The vertical singlet–triplet gap of formyl fluoride, by partitioning

Formyl fluoride, CHFO, has the SMILES FC=O, whose order numbers its heavy atoms. It is held planar, with these (y, z) in Å: F1 (−0.53, −1.15), C2 (0.02, 0.08), O3 (−0.61, 1.08), H on C2 (1.12, −0.01). Ĥ is the Coulomb Hamiltonian of 18 electrons (6 more are frozen) in 11 orbitals: 4a′² 5a′² 6a′² 7a′² 8a′² 1a″² 9a′² 2a″² 10a′² of Hartree–Fock (RHF) in cc-pVDZ, and the lowest 2 of the 4 virtual combinations closest to the STO-3G space. Its rounded integrals define a finite-basis problem, not the continuum one. Energies are in mEh, with totals counted from E(RHF) = −212.762 Eh. The Fock levels are 4a′ −1665 (82% on F1), 5a′ −1446 (64% on O3), 6a′ −906 (39% on F1), 7a′ −785 (46% on F1), 8a′ −724 (59% on O3), 1a″ −721 (78% on F1), 9a′ −632 (56% on F1), 2a″ −551 (62% on O3), 10a′ −506 (75% on O3), 3a″ 222 (63% on C2) and 11a′ 475 (54% on C2). Percentages are uncertified weights of orbitals on atoms and, below, of vectors in excitations i → a of the RHF determinant (only the largest are listed). The active orbitals are then relaxed to minimize the mean energy of the two states below (CASSCF), and keep their names.

Bound G = E(triplet) − E(singlet) between the lowest states of each spin in these orbitals (labels in Cs), from growing sets of perturbatively selected configurations. Bounds are rounded outwards. Widths are taken from the printed bounds; other table entries, intermediate steps and diagnostics use unrounded values.

As an exception, the bounds on G come from the printed bounds on the two energies. The Ritz bound U is rounded up.

Each set starts from the heaviest configuration in its spin's lowest state, as found by an untimed diagonalization. The kept configurations give a Ritz bound U, with residual r. Replacing Ĥ's block among the others by anything smaller gives a lower bound, as a small Schur complement. Two choices are a flat floor q, and a scaled diagonal U + κ(D − U), with D each configuration's mean energy. The best q and κ are found from that whole block, and proved by Cholesky factorizations. For small r, the scaled bound is usually about U − e₂/κ, where e₂ = Σr²/(D − U) is the second-order correction.

The singlet (642 ¹A′ states) starts from RHF's occupations. Its largest second-order terms are 22.2 (2a″² → 3a″²), 9.62 (2a″ 10a′ → 3a″ 11a′) and 4.76 (7a′ 1a″ → 3a″ 11a′). With a residual norm of 340.19 and q = 345, the flat bound is 177.89 − √(167.11² + 340.19²) ≈ −201.2.
kept | ms | U | ‖r‖ | q | flat bound | e₂ | κ | scaled bound | state that limits κ
1 | 74 | 10.8 | 340 | 345 | −201.2 | 80.1 | 0.47 | −126.5 | 38% 2a″ → 3a″
5 | 74 | −21.6 | 286 | 462 | −155.2 | 43.3 | 0.56 | −94.0 | 43% 1a″ → 3a″
17 | 72 | −41.4 | 227 | 523 | −129.0 | 23.5 | 0.58 | −83.4 | 37% 9a′² → 3a″²
53 | 74 | −60.5 | 106 | 588 | −83.2 | 4.55 | 0.60 | −69.0 | 21% 7a′ 9a′ → 3a″²
131 | 89 | −64.1 | 52.1 | 647 | −68.6 | 0.882 | 0.67 | −65.6 | 15% 7a′ 10a′ → 3a″²
289 | 150 | −64.993 | 15.8 | 857 | −65.292 | 0.0703 | 0.74 | −65.094 | 18% 7a′ 9a′² → 3a″² 11a′
With 131 kept, the scaled bound is 0.54 under the uncertified −65.065, and the flat one 3.5. Plain U − e₂ is no bound: with 17 kept it gives −64.9, above that −65.065.

The triplet (744 ³A″ states) starts from 10a′ → 3a″. Its largest second-order terms are 9.12 (2a″ 10a′ → 3a″²), 6.90 (7a′ 2a″ → 3a″²) and 5.72 (7a′ → 3a″). With a residual norm of 308.12 and q = 280, the flat bound is 243.24 − √(36.76² + 308.12²) ≈ −67.1.
kept | ms | U | ‖r‖ | q | flat bound | e₂ | κ | scaled bound | state that limits κ
1 | 110 | 206.5 | 308 | 280 | −67.1 | 76.2 | 0.25 | 31.9 | 70% 9a′ → 3a″
5 | 120 | 182.1 | 287 | 302 | −54.5 | 49.4 | 0.35 | 65.7 | 82% 9a′ → 3a″
20 | 110 | 164.8 | 239 | 569 | 48.9 | 26.0 | 0.55 | 117.9 | 42% 1a″ 9a′ → 3a″²
61 | 110 | 147.5 | 144 | 570 | 86.0 | 9.65 | 0.56 | 129.6 | 44% 1a″ 9a′ → 3a″²
148 | 130 | 139.7 | 76.8 | 635 | 121.8 | 2.14 | 0.63 | 136.0 | 27% 1a″ 2a″ → 3a″ 11a′
335 | 230 | 137.70 | 30.2 | 653 | 135.43 | 0.299 | 0.71 | 137.25 | 50% 1a″ → 11a′
With 148 kept, the scaled bound is 1.4 under the uncertified 137.391, and the flat one 16. Plain U − e₂ is no bound: with 20 kept it gives 138.8, above that 137.391. Ignoring the signs outside the kept 148, as Gershgorin's discs do, would cut κ from 0.63 to −0.42.

Factorizations show that no other symmetry of either spin in this space falls below its bound. Row by row, with the better lower bound, G lies in [21.1, 333.0], [87.3, 276.1], [159.3, 248.2], [190.1, 216.5], [200.1, 205.3] and [202.243, 202.794]. The last is [5.503, 5.519] eV, with a width of 0.27% of the uncertified |G| = 202.5 mEh. In this space the singlet is lower, as row 1 is the first to show.

Varying C2–O3 (moving its two sides rigidly), with new orbitals and about 45% kept:
C2–O3 | singlet | energy | triplet | energy | G
1.00 Å | ¹A′, 96% RHF's occupations | [22.17, 22.29] | ³A″, 93% 10a′ → 3a″ | [314.90, 315.39] | [292.61, 293.22]
1.18 Å | ¹A′, 94% RHF's occupations | [−65.094, −64.993] | ³A″, 91% 10a′ → 3a″ | [137.25, 137.70] | [202.243, 202.794]
1.40 Å | ¹A′, 89% RHF's occupations | [−18.970, −18.917] | ³A″, 91% 10a′ → 3a″ | [107.476, 107.554] | [126.393, 126.524]
1.60 Å | ¹A′, 75% RHF's occupations | [51.187, 51.220] | ³A″, 86% 10a′ → 3a″ | [129.992, 130.027] | [78.772, 78.840]
1.90 Å | ¹A′, 35% 2a″ → 3a″ | [136.736, 136.753] | ³A″, 61% 10a′ → 3a″ | [174.232, 174.246] | [37.479, 37.510]

So G falls at each step from 1.00 Å to 1.90 Å.